Sturmian bounds for HeH₅⁶⁺ as a piece of the diamond lattice

Nuclei 1–6, of charges 1, 2, 1, 1, 1, 1, are fixed at (0,1,3), (1,0,2), (1,2,0), (2,1,1), (3,2,2) and (4,3,1), in units of 0.8/√3. An electron in ℝ³, at distances r₁, …, r₆ from them, has H = −½Δ − 1/r₁ − 2/r₂ − 1/r₃ − 1/r₄ − 1/r₅ − 1/r₆ in atomic units. We enclose its ground energy E.

Bounds are rounded outwards (lower ones down, upper ones up), and the ratios Mv/v up for E's lower bound and down for its upper one. Gaps and percentages of −E come from the printed bounds.

The point group is C₁, and no two sites are equivalent. The table gives the distances Rᵢⱼ, the potential of the other charges Zⱼ, and ⟨H⟩ (rounded up) in each nucleus's own 1s orbital. Distances, overlaps and matrices are shown rounded, but used unrounded.
site | to 1 | to 2 | to 3 | to 4 | to 5 | to 6 | Σ Zⱼ/Rᵢⱼ | 1s energy
1 | 0 | 0.8 | 1.53 | 1.31 | 1.53 | 2.26 | 5.01 | −4.30
2 | 0.8 | 0 | 1.31 | 0.8 | 1.31 | 2.01 | 4.53 | −6.23
3 | 1.53 | 1.31 | 0 | 0.8 | 1.31 | 1.53 | 4.85 | −4.35
4 | 1.31 | 0.8 | 0.8 | 0 | 0.8 | 1.31 | 6.53 | −4.95
5 | 1.53 | 1.31 | 1.31 | 0.8 | 0 | 0.8 | 5.45 | −4.57
6 | 2.26 | 2.01 | 1.53 | 1.31 | 0.8 | 0 | 4.10 | −3.87
Site 2 gives E ≤ −6.23, and merging all 7 units of charge gives E ≥ −24.5.

In the inner product of −½Δ + k²/2, k/rᵢ = Σₙ Pᵢₙ/n, where Pᵢₙ projects on the n² Sturmians of shell n about site i (hydrogen orbitals, all with exponent k). So H ≥ −k²/2 exactly when K = Σ ZᵢPᵢₙ/n is at most k (Birman–Schwinger). Past shell N, replacing 1/n by 1/(N+1) raises K and gives a lower bound on E, while replacing it by 0 gives an upper bound. As Σₙ Pᵢₙ = 1, either leaves a finite matrix.

For N = 1, K ≤ 3.5 + ½Σ ZᵢPᵢ₁, and that sum's nonzero eigenvalues are those of Mᵢⱼ = S(Rᵢⱼ)Zⱼ, with the overlap S(R) = (1+kR)e^(−kR). For a positive v, the top one lies between the least and greatest (Mv)ᵢ/vᵢ (Collatz–Wielandt). At k = 4.6, S(0.8) = 0.118, S(1.31) = 0.017, S(1.53) = 0.0070, S(2.01) = 0.00098 and the rest are under 0.0005. Here are M and a v:
M | 1 | 2 | 3 | 4 | 5 | 6 | v | Mv/v
1 | 1 | 0.236 | 0.007 | 0.017 | 0.007 | <0.001 | 1 | 1.504
2 | 0.118 | 2 | 0.017 | 0.118 | 0.017 | 0.001 | 2 | 2.136
3 | 0.007 | 0.034 | 1 | 0.118 | 0.017 | 0.007 | 1 | 1.219
4 | 0.017 | 0.236 | 0.118 | 1 | 0.118 | 0.017 | 1 | 1.743
5 | 0.007 | 0.034 | 0.017 | 0.118 | 1 | 0.118 | 1 | 1.330
6 | <0.001 | 0.002 | 0.007 | 0.017 | 0.118 | 1 | 1 | 1.147
So K ≤ 3.5 + 2.136/2 ≤ 4.6, and E ≥ −10.58.
For the upper bound, K ≥ Σ ZᵢPᵢ₁. At k = 2.6, S(0.8) = 0.385, S(1.31) = 0.147, S(1.53) = 0.093, S(2.01) = 0.033 and S(2.26) = 0.019. Here are M and a v:
M | 1 | 2 | 3 | 4 | 5 | 6 | v | Mv/v
1 | 1 | 0.770 | 0.093 | 0.147 | 0.093 | 0.019 | 4 | 2.674
2 | 0.385 | 2 | 0.147 | 0.385 | 0.147 | 0.033 | 7 | 2.625
3 | 0.093 | 0.294 | 1 | 0.385 | 0.147 | 0.093 | 3 | 2.630
4 | 0.147 | 0.770 | 0.385 | 1 | 0.385 | 0.147 | 5 | 2.686
5 | 0.093 | 0.294 | 0.147 | 0.385 | 1 | 0.385 | 3 | 2.727
6 | 0.019 | 0.066 | 0.093 | 0.147 | 0.385 | 1 | 1 | 3.710
So K reaches 2.625 ≥ 2.6, and E ≤ −3.38.

More shells, with k tuned, give these bounds in interval arithmetic.
N | functions | tail 7/(N+1) | lower | upper | gap/(−E) | time
1 | 6 | 7/2 | −10.3 | −3.4 | 102% | 30 ms
2 | 30 | 7/3 | −7.57 | −5.11 | 36% | 20 ms
3 | 84 | 7/4 | −7.01 | −6.14 | 13% | 30 ms
4 | 180 | 7/5 | −6.87 | −6.53 | 5.0% | 50 ms
6 | 546 | 1 | −6.799 | −6.713 | 1.3% | 0.2 s
8 | 1224 | 7/9 | −6.783 | −6.746 | 0.55% | 1.1 s
9 | 1710 | 7/10 | −6.780 | −6.753 | 0.40% | 2.5 s
From N = 6 to 9 the gap falls like N^−2.9. The upper bound passes site 2's −6.23 by N = 4. An uncertified Ritz calculation in 303 Gaussians gives −6.770.

A cut only misprices the weight beyond it. Here, uncertified, are the N = 9 trial state's weights ⟨Pᵢₙ⟩ in percent, the Gaussians' ⟨1/rᵢ⟩ = −∂E/∂Zᵢ, and the same derivative of the N = 2 lower bound.
site | n=1 | 2 | 3 | 4 | 5 | 6 | n>6 | ⟨1/rᵢ⟩ | at N=2
1 | 12.2 | 35.3 | 36.2 | 11.0 | 2.5 | 0.9 | 1.9 | 1.12 | 1.43
2 | 55.9 | 30.9 | 10.4 | 2.0 | 0.4 | 0.1 | 0.3 | 1.88 | 2.89
3 | 7.8 | 27.2 | 38.1 | 17.4 | 3.7 | 2.2 | 3.6 | 0.977 | 1.17
4 | 36.8 | 41.8 | 15.2 | 3.2 | 1.2 | 0.5 | 1.3 | 1.57 | 1.61
5 | 10.5 | 28.0 | 35.5 | 16.6 | 3.7 | 2.1 | 3.6 | 1.03 | 1.19
6 | 1.2 | 6.9 | 20.2 | 29.6 | 21.6 | 8.7 | 11.8 | 0.632 | 1.07
So ⟨−½Δ⟩ ≈ −6.770 + 1.12 + 2×1.88 + 0.977 + 1.57 + 1.03 + 0.632 ≈ 2.3. Cutting only some sites from 6 shells to 2 drops the lower bound from −6.799 to −7.064 for {6} (3.9% of −E), −6.896 for {3} (1.4%), −6.894 for {5} (1.4%), −6.853 for {1} (0.80%), −6.828 for {4} (0.43%) and −6.817 for {2} (0.27%).

Changing the charge of {3}, at N = 6:
charge | E
0.25 | [−6.104, −6.017]
0.5 | [−6.329, −6.242]
0.75 | [−6.560, −6.473]
1 | [−6.799, −6.713]
1.25 | [−7.049, −6.965]
1.5 | [−7.314, −7.230]
E is concave in it, with slope −⟨1/r₃⟩. So the chords from 1 to 0.25 and 1.5 prove 0.81 ≤ ⟨1/r₃⟩ ≤ 1.21.